Is the CCSD density matrix that of any state? PSeP with P1–Se–P2 at 90°, (10e, 9o)

The model geometry is linear, with these bond lengths in Å: each P–Se 2.03. From there the angle P1–Se–P2 is set to 90°. H is the Coulomb Hamiltonian of 10 electrons in the 9 natural orbitals of a ¹A₁ CASSCF/cc-pVDZ solution, with 27 inner orbitals (13 a₁, 2 a₂, 4 b₁, 8 b₂) kept full. This finite model is defined by its integrals in double precision, and its lower bounds say nothing about the continuum.

Orbitals (C2v labels; main atomic weights):
1 (b₁): π(P–Se); Se 4p 70%, P 3p 29%
2 (a₁): σ(P–Se); Se 4p 59%, P 3p 36%
3 (b₂): σ(P–Se); P 3p 49%, Se 4p 49%
4 (a₁): nonbonding; P 3p 95%
5 (a₂): nonbonding π; P 3p 99%
6 (b₁): π*(P–Se); P 3p 71%, Se 4p 29%
7 (b₂): nonbonding; P 3p 97%
8 (b₂): σ*(P–Se); P 3p 46%, Se 4p 42%
9 (a₁): σ*(P–Se); P 3p 48%, Se 4p 25%

The determinant Φ with occupations |222220000⟩ lies at −3081.1515 hartree. E is H's lowest singlet eigenvalue, in millihartree (mEh) from there, and −E will be called the correlation energy. Which positivity conditions do the CCSD moments break, and does that take the CCSD energy below E?

Energy bounds are rounded outwards (lower ones down, upper ones up), and the Hartree–Fock, MP2, CCSD and CCSD(T) energies towards E. The bounds' gaps, and the percentages that follow, come from the printed numbers.

⟨H⟩ is linear in the one- and two-electron density matrices (the moments), so its minimum under conditions that every state obeys is a lower bound, here certified in interval arithmetic. The minimizing moments are called the optimum. With annihilators a, occupations n = a†a and their total N, ⟨B†B⟩ ≥ 0 for any linear combination B of monomials aa (D), a†a† (Q) or a†a (G). For aaa (T1) or a†aa (T2), the three-electron terms cancel in ⟨B†B + BB†⟩ ≥ 0. The moments are spin-invariant, and obey the sum rules ⟨X(N − 10)⟩ = ⟨XS_z⟩ = 0 for X = 1 or a†a.

Full CI (1,374 ¹A₁ functions) gives a state Ψ with the leading weights |222220000⟩ 0.759, |222202000⟩ 0.074, |222111100⟩ 0.053, |222020200⟩ 0.049, |222002200⟩ 0.014, |121221010⟩ 0.0052. Ψ proves E ≤ −141.00 and is numerically exact, so a lower bound's gap to that is its own slack. MP2, CCSD (iterated from the CISD amplitudes) and CCSD(T) are floating-point values for the same H, on the restricted Hartree–Fock solution that Φ relaxes to. Its HOMO–LUMO gap is 0.26 hartree. In mEh from Φ, it lies at −2.71, MP2 at −128.70, CCSD at −132.83 and CCSD(T) at −137.56.

The CCSD moments are symmetrized matrix elements between its left (Λ) and right states. They obey the sum rules and give its energy, but since the two states differ, squares need not be positive. Like the optima, they are uncertified. In this selection, n with no arrow counts both spins, and S is an orbital's spin.
rounded mean of | Ψ | CCSD | DQG+T1+T2 | DQG
n₁ | 1.978 | 1.984 | 1.975 | 1.967
n₂ | 1.975 | 1.978 | 1.974 | 1.967
n₃ | 1.971 | 1.974 | 1.969 | 1.963
n₄ | 1.799 | 1.812 | 1.793 | 1.791
n₅ | 1.743 | 1.792 | 1.742 | 1.702
n₆ | 0.271 | 0.217 | 0.274 | 0.294
n₇ | 0.208 | 0.194 | 0.216 | 0.243
n₈ | 0.030 | 0.027 | 0.031 | 0.039
n₉ | 0.025 | 0.023 | 0.027 | 0.035
a†₆↑a†₆↓a₅↓a₅↑ | −0.270 | −0.244 | −0.266 | −0.278
a†₇↑a†₇↓a₄↓a₄↑ | −0.235 | −0.232 | −0.236 | −0.238
a†₈↑a†₈↓a₃↓a₃↑ | −0.059 | −0.058 | −0.060 | −0.091
S₆·S₇ | −0.038 | −0.046 | −0.042 | −0.062
S₄·S₅ | −0.038 | −0.046 | −0.041 | −0.052

An eigenvalue is the least value of a condition's mean square over B with coefficients of norm 1. For the CCSD moments:
condition | eigenvalue | its operator B
D | −0.0027 | 0.68 a₇↓a₆↑ − 0.68 a₇↑a₆↓ − 0.18 a₅↓a₄↑ + 0.18 a₅↑a₄↓ + …
Q | −0.0032 | 0.68 a†₄↑a†₅↓ − 0.68 a†₄↓a†₅↑ − 0.19 a†₆↑a†₇↓ + 0.19 a†₆↓a†₇↑ + …
G | −0.0043 | 0.52 a†₄↑a₆↑ + 0.52 a†₄↓a₆↓ − 0.46 a†₅↑a₇↑ − 0.46 a†₅↓a₇↓ − 0.10 a†₇↑a₅↑ + …
T1 | −0.0022 | 0.78 a₇↓a₆↑a₁↑ − 0.47 a₇↑a₆↓a₁↑ − 0.30 a₇↑a₆↑a₁↓ + 0.17 a₅↑a₄↓a₁↑ − 0.17 a₅↓a₄↑a₁↑ + …
T2 | −0.0051 | 0.42 n₆↓a₅↑ + 0.40 n₆↑a₅↑ − 0.36 a†₅↓a₆↓a₆↑ − 0.35 n₅↓a₅↑ − 0.24 a†₇↑a₆↑a₄↑ + …

CCSD violates D, for example on orbitals 4 [nonbonding], 6 [π*(P–Se)] and 7 [nonbonding]. Take B₁ = a₄↓a₄↑, B₂ = a₆↓a₆↑ and B₃ = a₇↓a₇↑.
rounded mean of | Ψ | CCSD
B₁†B₁ = n₄↑n₄↓ | 0.8672 | 0.8726
B₂†B₂ = n₆↑n₆↓ | 0.1003 | 0.0706
B₃†B₃ = n₇↑n₇↓ | 0.0715 | 0.0627
B₁†B₂ = a†₄↑a†₄↓a₆↓a₆↑ | −0.0280 | −0.0286
B₁†B₃ = a†₄↑a†₄↓a₇↓a₇↑ | −0.2349 | −0.2320
B₂†B₃ = a†₆↑a†₆↓a₇↓a₇↑ | 0.0216 | 0.0224
For B = B₁ − B₂ + 4B₃, the last column gives ⟨B†B⟩ = 0.8726 + 0.0706 + 16×0.0627 + 2×0.0286 − 8×0.2320 − 8×0.0224 = −0.0316, against 0.1155 in Ψ.

CCSD violates Q, for example on orbitals 4, 7 [nonbonding]. Take B₁ = a†₇↑a†₇↓ and B₂ = a†₄↑a†₄↓.
rounded mean of | Ψ | CCSD
B₁†B₁ = (1−n₇↑)(1−n₇↓) = 1 − n₇↑ − n₇↓ + n₇↑n₇↓ | 0.8632 | 0.8692
B₂†B₂ = (1−n₄↑)(1−n₄↓) = 1 − n₄↑ − n₄↓ + n₄↑n₄↓ | 0.0682 | 0.0603
B₁†B₂ = a₇↓a₇↑a†₄↑a†₄↓ = a†₄↑a†₄↓a₇↓a₇↑ | −0.2349 | −0.2320
In the last column the cross term's size exceeds the Cauchy–Schwarz limit √(0.8692×0.0603) = 0.2289. For B = B₁ + 4B₂, ⟨B†B⟩ = 0.8692 + 16×0.0603 − 8×0.2320 = −0.0220, against 0.0752 in Ψ.

CCSD violates G, for example on orbitals 4 [nonbonding], 5 [nonbonding π], 6 [π*(P–Se)] and 7 [nonbonding]. Take B₁ = a†₇↓a₅↓ and B₂ = a†₄↑a₆↑.
rounded mean of | Ψ | CCSD
B₁†B₁ = n₅↓(1−n₇↓) = n₅↓ − n₅↓n₇↓ | 0.7999 | 0.8167
B₂†B₂ = (1−n₄↑)n₆↑ = n₆↑ − n₄↑n₆↑ | 0.0304 | 0.0147
B₁†B₂ = a†₅↓a₇↓a†₄↑a₆↑ = a†₄↑a†₅↓a₇↓a₆↑ | 0.1021 | 0.1158
In the last column the cross term's size exceeds the Cauchy–Schwarz limit √(0.8167×0.0147) = 0.1096. For B = B₁ − 6B₂, ⟨B†B⟩ = 0.8167 + 36×0.0147 − 12×0.1158 = −0.0437, against 0.6691 in Ψ.

CCSD violates T1, for example on orbitals 1 [π(P–Se)], 5 [nonbonding π] and 6 [π*(P–Se)]. Take B₁ = a₅↓a₅↑a₁↑ and B₂ = a₆↓a₆↑a₁↑ (braces are anticommutators).
rounded mean of | Ψ | CCSD
{B₁†, B₁} = n₁↑n₅↑n₅↓ + (1−n₁↑)(1−n₅↑)(1−n₅↓) = 1 − n₁↑ − n₅↑ − n₅↓ + n₁↑n₅↑ + n₁↑n₅↓ + n₅↑n₅↓ | 0.8308 | 0.8551
{B₂†, B₂} = n₁↑n₆↑n₆↓ + (1−n₁↑)(1−n₆↑)(1−n₆↓) | 0.0954 | 0.0687
{B₁†, B₂} = [n₁↑ + (1−n₁↑)]a†₅↑a†₅↓a₆↓a₆↑ = a†₅↑a†₅↓a₆↓a₆↑ | −0.2702 | −0.2442
In the last column the cross term's size exceeds the Cauchy–Schwarz limit √(0.8551×0.0687) = 0.2424. For B = 2B₁ + 7B₂, ⟨B†B + BB†⟩ = 4×0.8551 + 49×0.0687 − 28×0.2442 = −0.0509, against 0.4322 in Ψ.

CCSD violates T2, for example on orbitals 1 [π(P–Se)], 4 [nonbonding], 5 [nonbonding π], 6 [π*(P–Se)] and 7 [nonbonding]. Take B₁ = a†₇↓a₅↓a₁↑ and B₂ = a†₄↑a₆↑a₁↑.
rounded mean of | Ψ | CCSD
{B₁†, B₁} = n₁↑n₅↓(1−n₇↓) + (1−n₁↑)(1−n₅↓)n₇↓ = n₇↓ + n₁↑n₅↓ − n₁↑n₇↓ − n₅↓n₇↓ | 0.7924 | 0.8090
{B₂†, B₂} = n₁↑(1−n₄↑)n₆↑ + (1−n₁↑)n₄↑(1−n₆↑) | 0.0298 | 0.0154
{B₁†, B₂} = [n₁↑ + (1−n₁↑)]a†₄↑a†₅↓a₇↓a₆↑ = a†₄↑a†₅↓a₇↓a₆↑ | 0.1021 | 0.1158
In the last column the cross term's size exceeds the Cauchy–Schwarz limit √(0.8090×0.0154) = 0.1116. For B = B₁ − 6B₂, ⟨B†B + BB†⟩ = 0.8090 + 36×0.0154 − 12×0.1158 = −0.0262, against 0.6400 in Ψ.

The lower bounds L are:
conditions | L | gap over −E | seconds
DQ | −925.90 | 557% | 0.2
DQG | −158.09 | 12% | 0.4
DQG+T1 | −150.06 | 6.4% | 0.9
DQG+T1+T2 | −143.04 | 1.4% | 7.7
Each comes with an identity ⟨H⟩ − L = a sum of squares, which holds for any moments that obey the sum rules. Split by condition, the certificates found give, in mEh:
certificate | moments | D | Q | G | T1 | T2 | rounding | ⟨H⟩ − L
DQ | Ψ | 171.76 | 613.13 | – | – | – | 0.01 | 784.90
DQ | CCSD | 170.27 | 622.80 | – | – | – | 0.00 | 793.07
DQG | Ψ | 0.99 | 3.07 | 13.01 | – | – | 0.02 | 17.09
DQG | CCSD | 0.84 | 3.08 | 21.34 | – | – | 0.00 | 25.26
DQG+T1 | Ψ | 0.13 | 0.71 | 4.23 | 3.98 | – | 0.01 | 9.06
DQG+T1 | CCSD | 0.13 | 0.49 | 13.23 | 3.39 | – | −0.01 | 17.23
DQG+T1+T2 | Ψ | 0.00 | 0.06 | 0.53 | 0.02 | 1.41 | 0.02 | 2.04
DQG+T1+T2 | CCSD | 0.00 | 0.08 | 3.80 | 0.02 | 6.31 | 0.00 | 10.21

CCSD is at least 8.17 mEh above E (about 5.8% of −E), although no state has its moments. CCSD(T) is at least 3.44 mEh above E (about 2.4% of −E). MP2 is at least 12.30 mEh above E (about 8.7% of −E).